Bounds on the strength of the ¹A₁ → ¹B₂ line of divinylamine

Divinylamine, C₄H₇N, is the planar all-trans zigzag CH₂–CH–NH–CH–CH₂, numbered 1 to 5 in that order. Its chain bonds lie in the yz plane at ±30° to +y, with the even atoms towards +z, and all its angles are 120°. Its bonds, and their symmetric copies, are C1–C2 = 1.35, C2–N3 = 1.39, C–H = 1.09 and N–H = 1.01 Å. Ĥ is the Coulomb Hamiltonian of 6 π electrons (32 more are frozen) in 5 orbitals: π₁² π₂² π₃² of Hartree–Fock (RHF) in cc-pVDZ, and the 2 virtual π combinations closest to the STO-3G space. Its rounded integrals define a finite-basis problem, not the continuum one. Energies are in mEh, with totals counted from E(RHF) = −209.957 Eh. The Fock levels are π₁ −544 (58% on N3), π₂ −378 (26% each on C1 and C5), π₃ −279, π₄ 274 (26% each on C2 and C4) and π₅ 342 (27% each on C2 and C4). Percentages are uncertified weights of orbitals on atoms and, below, of vectors in excitations i → a of the RHF determinant (only the largest are listed). The active orbitals are then relaxed to minimize the mean energy of the two states below (CASSCF), and keep their names.

ψ₀ is the lowest of 28 ¹A₁ states and ψ₁ the lowest of 22 ¹B₂ states (in C₂v), ω above it. Bound T = |⟨ψ₁|Σy|ψ₀⟩|, with the sum over electrons, in bohr, and this component's oscillator strength f = ⅔ωT² (ω in Eh), given sharp floors under the next level of each symmetry. The trial pairs φ₀, φ₁ start from the determinant with RHF's occupations and its best combination of single excitations (rank 0/1), and are improved by the Ritz method in their Krylov spaces. Bounds are rounded outwards. Widths are taken from the printed bounds; other table entries, intermediate steps and diagnostics use unrounded values.

As an exception, the bounds on f come from the printed ones on T and ω. The sines s₀ and s₁ and the margin e are rounded up, and the percentage after “at least” down.

ψ₁ is 87% π₃ → π₄. The second levels, rounded down and proved by untimed Cholesky factorizations, are β = 258 for ¹A₁ (33% π₃² → π₄²) and 397 for ¹B₂ (65% π₂ → π₅). Filling the highest eigenvalues of y in these orbitals, 4.53, 2.21 and 0, with 6 electrons gives ‖Σy‖ ≤ 13.5.

A trial state with mean energy E and spread σ is within an angle tan θ ≤ σ/(β − E) of its target; call the resulting sines s₀ and s₁. Let t = |⟨φ₁|Σy|φ₀⟩|, and let Δ_j = √(‖Σy φ_j‖² − t²) be the size of whatever else the operator makes of φ_j. Splitting each ψ along and across its φ, Cauchy–Schwarz puts T within e = s₁Δ₀ + s₀Δ₁ + s₀s₁‖Σy‖ of t cos θ₀ cos θ₁.

At Krylov 4, tan θ₀ ≤ 12.01/(258 + 43.18) and tan θ₁ ≤ 17.12/(397 − 220.06), so s₀ = 0.0399 and s₁ = 0.0964. There t = 2.456, Δ₀ = 0.629 (78% π₂ → π₅ and 7.2% π₂ π₃ → π₄²) and Δ₁ = 4.02 (34% π₃ → π₅ and 22% π₂ → π₄). So e = 0.0964×0.629 + 0.0399×4.02 + 0.0399×0.0964×13.5 ≈ 0.273, and T lies between 0.9946×2.456 − e and 2.456 + e, in [2.17, 2.73]. Temple's corrections σ²/(β − E) are 0.479 and 1.66, which put ω in [261.5, 263.8] about E₁ − E₀ = 263.24.
trial pair | dimensions | ms | t | Δ₀ | Δ₁ | s₀ | s₁ | T | ω | f
rank 0/1 | 1/3 | 0.5 | 2.751 | 0.758 | 4.65 | 0.567 | 0.822 | [0, 13] | [10, 391] | [0, 45]
Krylov 2 | 2/2 | 0.4 | 2.585 | 0.603 | 4.31 | 0.224 | 0.409 | [0, 5.1] | [234, 284] | [0, 5.0]
Krylov 4 | 4/4 | 0.8 | 2.456 | 0.629 | 4.02 | 0.0399 | 0.0964 | [2.17, 2.73] | [261.5, 263.8] | [0.82, 1.32]
Krylov 6 | 6/6 | 1 | 2.412 | 0.689 | 4.04 | 0.00627 | 0.0213 | [2.369, 2.454] | [262.836, 262.928] | [0.983, 1.056]
Krylov 8 | 8/8 | 2 | 2.409 | 0.707 | 4.06 | 0.00114 | 0.00741 | [2.399, 2.420] | [262.880, 262.891] | [1.008, 1.027]

At Krylov 8, 53% of e comes from the upper state's angle alone; the upper state is 177 below its β, and the lower one 301. T's interval, of first order in the errors, is 0.87% of its middle wide, while ω's, of second order, is 0.0042%. This space has no diffuse or outer correlating orbitals, so the real line can lie far from the model's. The starting pair gives f = 1.36, at least 32% too high.

Varying C2–N3, with new orbitals, Krylov 8 gives:
C2–N3 | upper state | s₀ | s₁ | T | ω
1.20 Å | 88% π₃ → π₄ | 0.00274 | 0.00489 | [2.652, 2.679] | [244.205, 244.213]
1.39 Å | 87% π₃ → π₄ | 0.00114 | 0.00741 | [2.399, 2.420] | [262.880, 262.891]
1.50 Å | 86% π₃ → π₄ | 0.000770 | 0.00870 | [2.222, 2.245] | [271.959, 271.972]
1.70 Å | 83% π₃ → π₄ | 0.000432 | 0.00915 | [1.866, 1.893] | [283.837, 283.849]

So T falls at each step from 1.20 Å to 1.70 Å. The energy ω rises at each step from 1.20 Å to 1.70 Å.